Choosing moments to bound the energy of a seven-site piece of the triangular lattice in the extended Hubbard model

The sites, with one orbital each, lie on a triangular grid:

 1   2
   3   4   5
         6   7

The 10 nearest-neighbour bonds are 1–2–…–7, 1–3, 2–4, 4–6 and 5–7. The Hamiltonian is H = −t Σ hᵢⱼ + U Σ nᵢ↑nᵢ↓ + V Σ (nᵢ − 1)(nⱼ − 1), where hᵢⱼ = Σσ (c†ᵢσ cⱼσ + h.c.) hops along a bond. Here t = 1, U = 12 and V = 2 on the bonds, so energies are in units of t.

E₀ is the lowest energy of this finite lattice model with seven electrons. Which of 10 families of constraints raise a lower bound on it most cheaply?

Bounds are rounded outwards (lower ones down, upper ones up). Unless stated otherwise, gaps and percentages come from the printed numbers.

The one-electron levels are −3, −2, 0, 1 (three times) and 2, so seven free electrons leave an open shell, with one in the three orbitals at 1, at a total of −9.00. With the interaction, the best determinant found gives E₀ ≤ −1.56949, and a Lanczos vector of spin 1/2 over 1225 determinants gives E₀ ≤ −2.01065. Their difference, 0.44116, serves as the correlation energy.

A ground state chosen with total Sᶻ = ½ makes the matrix ⟨A†B⟩ positive semidefinite for A, B in any list of operators, and has ⟨A†(Σnᵢ − 7)⟩ = ⟨A†(Sᶻ − ½)⟩ = 0, so the least ⟨H⟩ under these conditions is a lower bound. The first list has 1, cᵢσ, nᵢ, nᵢ↑nᵢ↓, cᵢ↑cᵢ↓, the spins Sᵢ and their adjoints. Operators that lead to an impossible sector are set to annihilate the state. Averaging over the eight permutations of the sites that preserve H leaves 91 unknown moments, and the bound is −8.75007. No state has the optimal moments found. They make site 4 empty, single and double with probabilities p₀ = 0.000, p₁ = 1.000 and p₂ = 0.000, for which Cauchy–Schwarz limits √(⟨h₂₄⟩² + ⟨h₃₄⟩² + ⟨h₄₅⟩² + ⟨h₄₆⟩²) to √(8p₁)(√p₀ + √p₂) = 0.00, yet they have √(0.776² + 0.776² + 0.776² + 0.776²) = 1.55.

At site 2 the equations of motion are
  [c₂↑, H] = −c₁↑ − c₃↑ − c₄↑ + 12n₂↓c₂↑ + φc₂↑,
  [n₂↓c₂↑, H] = 12n₂↓c₂↑ + φn₂↓c₂↑ − (n₂↓c₁↑ − S⁻₂c₁↓ + c†₁↓c₂↑c₂↓) − (n₂↓c₃↑ − S⁻₂c₃↓ + c†₃↓c₂↑c₂↓) − (n₂↓c₄↑ − S⁻₂c₄↓ + c†₄↓c₂↑c₂↓),
where φ = 2(n₁ − 1) + 2(n₃ − 1) + 2(n₄ − 1) is the potential of the other sites.
They suggest some of these 10 candidates, each taken together with adjoints, spin-rotated images and i ↔ j:
- Hubbard operators: nᵢ↓cᵢ↑ on the 7 sites
- bond hops: c†ᵢσ cⱼσ′ on the 10 bonds
- bond pairs: cᵢσ cⱼσ′ on the 10 bonds
- spin-dressed electrons: Sᶻᵢcⱼ↑ + S⁻ᵢcⱼ↓ on the 10 bonds
- pair-dressed holes: c†ⱼ↓cᵢ↑cᵢ↓ on the 10 bonds
- exchange operators: Sᵢ·Sⱼ on the 10 bonds
- spin-dressed Hubbard operators: Sᶻᵢ(nⱼ↓ − ½)cⱼ↑ + S⁻ᵢ(nⱼ↑ − ½)cⱼ↓ on the 10 bonds
- distant spin dressings: Sᶻᵢcₖ↑ + S⁻ᵢcₖ↓ on the 6 pairs i, k two bonds apart
- distant charge dressings: nᵢcₖ↑ on the 6 pairs i, k two bonds apart
- four-site density matrices: ρ ⪰ 0 on the 14 connected sets of four

Each round tries every candidate left. The table gives the share of the remaining gap that it closes, and in brackets the moments that it adds. Of those that close at least 2% and a third of the round's largest share, the best per added moment is kept. A row ends when its family is kept, and too large means over 3500 moments. We stop after six rounds. Figures for sets whose bounds aren't printed use unrounded values.

candidate | round 1 | round 2 | round 3 | round 4 | round 5 | round 6
Hubbard operators | 77% (36)
bond hops | 88% (167) | 53% (157) | 57% (125)
bond pairs | 71% (85) | 11% (75) | 0% (60) | 11% (30) | 17% (30)
spin-dressed electrons | 0% (130) | 64% (148)
pair-dressed holes | 49% (109) | 11% (139) | 7% (194) | 20% (173) | 29% (207) | 18% (201)
exchange operators | 0% (44) | 0% (44) | 3% (36) | 12% (59) | 13% (43) | 18% (43)
spin-dressed Hubbard operators | 0% (144) | 31% (148) | 16% (191) | 37% (191) | 35% (234) | 37% (234)
distant spin dressings | 0% (58) | 6% (70) | 16% (132) | 30% (116)
distant charge dressings | 8% (56) | 22% (68) | 47% (130) | 10% (116) | 16% (126) | 12% (126)
four-site density matrices | too large | too large | too large | too large | too large | too large

round | added | moments | largest block | seconds for the kept set | E₀ ≥ | gap/correlation energy
1 | Hubbard operators | 127 | 8 | 0.06 | −3.52817 | 344%
2 | spin-dressed electrons | 275 | 11 | 0.2 | −2.55464 | 123%
3 | bond hops | 400 | 18 | 0.3 | −2.24412 | 53%
4 | distant spin dressings | 516 | 18 | 0.3 | −2.17425 | 37%
5 | bond pairs | 546 | 18 | 0.5 | −2.14716 | 31%
6 | exchange operators | 589 | 21 | 0.7 | −2.12321 | 26%

The spin-dressed electrons work together with the Hubbard operators: they raise the bound by under 0.001 in round 1, but by 0.97353 in round 2. Once the Hubbard operators are in, the gain from bond hops falls from 5.925 to 0.797. Leaving one family out of the final set multiplies its gap by 2.9 (Hubbard operators), 3.9 (spin-dressed electrons), 3.9 (bond hops), 1.56 (distant spin dressings), 1.27 (bond pairs) and 1.21 (exchange operators).

Here are some uncertified moments of the optima found, beside the symmetry-averaged trial state's. Spin correlations are left out where the energy needn't fix them yet.

moment | round 1 | round 2 | round 6 | trial state
⟨n₁⟩ | 1.000 | 0.995 | 0.993 | 0.991
⟨n₂⟩ | 1.003 | 1.006 | 1.007 | 1.008
⟨n₄⟩ | 0.990 | 0.985 | 0.987 | 0.987
⟨n₁↑n₁↓⟩ | 0.031 | 0.027 | 0.022 | 0.020
⟨n₂↑n₂↓⟩ | 0.042 | 0.038 | 0.029 | 0.026
⟨n₄↑n₄↓⟩ | 0.060 | 0.050 | 0.035 | 0.031
⟨h₁₂⟩ | 0.615 | 0.547 | 0.502 | 0.520
⟨h₂₃⟩ | 0.552 | 0.234 | 0.129 | 0.016
⟨h₂₄⟩ | 0.612 | 0.517 | 0.443 | 0.416
⟨S₁·S₂⟩ | – | −0.411 | −0.400 | −0.459
⟨S₂·S₃⟩ | – | 0.012 | 0.110 | 0.228
⟨S₂·S₄⟩ | – | −0.299 | −0.306 | −0.323

The mean occupations per one-electron orbital, each rounded on its own, are:

level | round 1 | round 2 | round 6 | trial state
−3.000 | 1.822 | 1.615 | 1.545 | 1.533
−2.000 | 1.660 | 1.493 | 1.429 | 1.370
0.000 | 1.074 | 1.135 | 1.035 | 0.999
1.000 | 0.705 | 0.802 | 0.842 | 0.877
2.000 | 0.329 | 0.351 | 0.465 | 0.467

With the multipliers checked in interval arithmetic, the families kept give −2.12321 ≤ E₀ ≤ −2.01065. For other values of V, here is the bracket with the first list and Hubbard operators, and the share of it that one more family closes. Families that would need 1800 moments or more in the original model are left out.

V | 0 | 1.5 | 3 | 6 | 12
E₀ ≤ | −1.712 | −1.927 | −2.199 | −3.069 | −25.876
E₀ ≥ | −2.734 | −3.293 | −4.105 | −8.267 | −32.117
bond hops | 32% | 48% | 60% | 75% | 45%
bond pairs | 13% | 12% | 9% | 5% | 24%
spin-dressed electrons | 83% | 69% | 53% | 10% | 3%
pair-dressed holes | 8% | 11% | 12% | 14% | 15%
exchange operators | 0% | 0% | 0% | 0% | 0%
spin-dressed Hubbard operators | 56% | 37% | 20% | 3% | 0.1%
distant spin dressings | 6% | 6% | 5% | 1% | 1%
distant charge dressings | 0.2% | 17% | 33% | 53% | 30%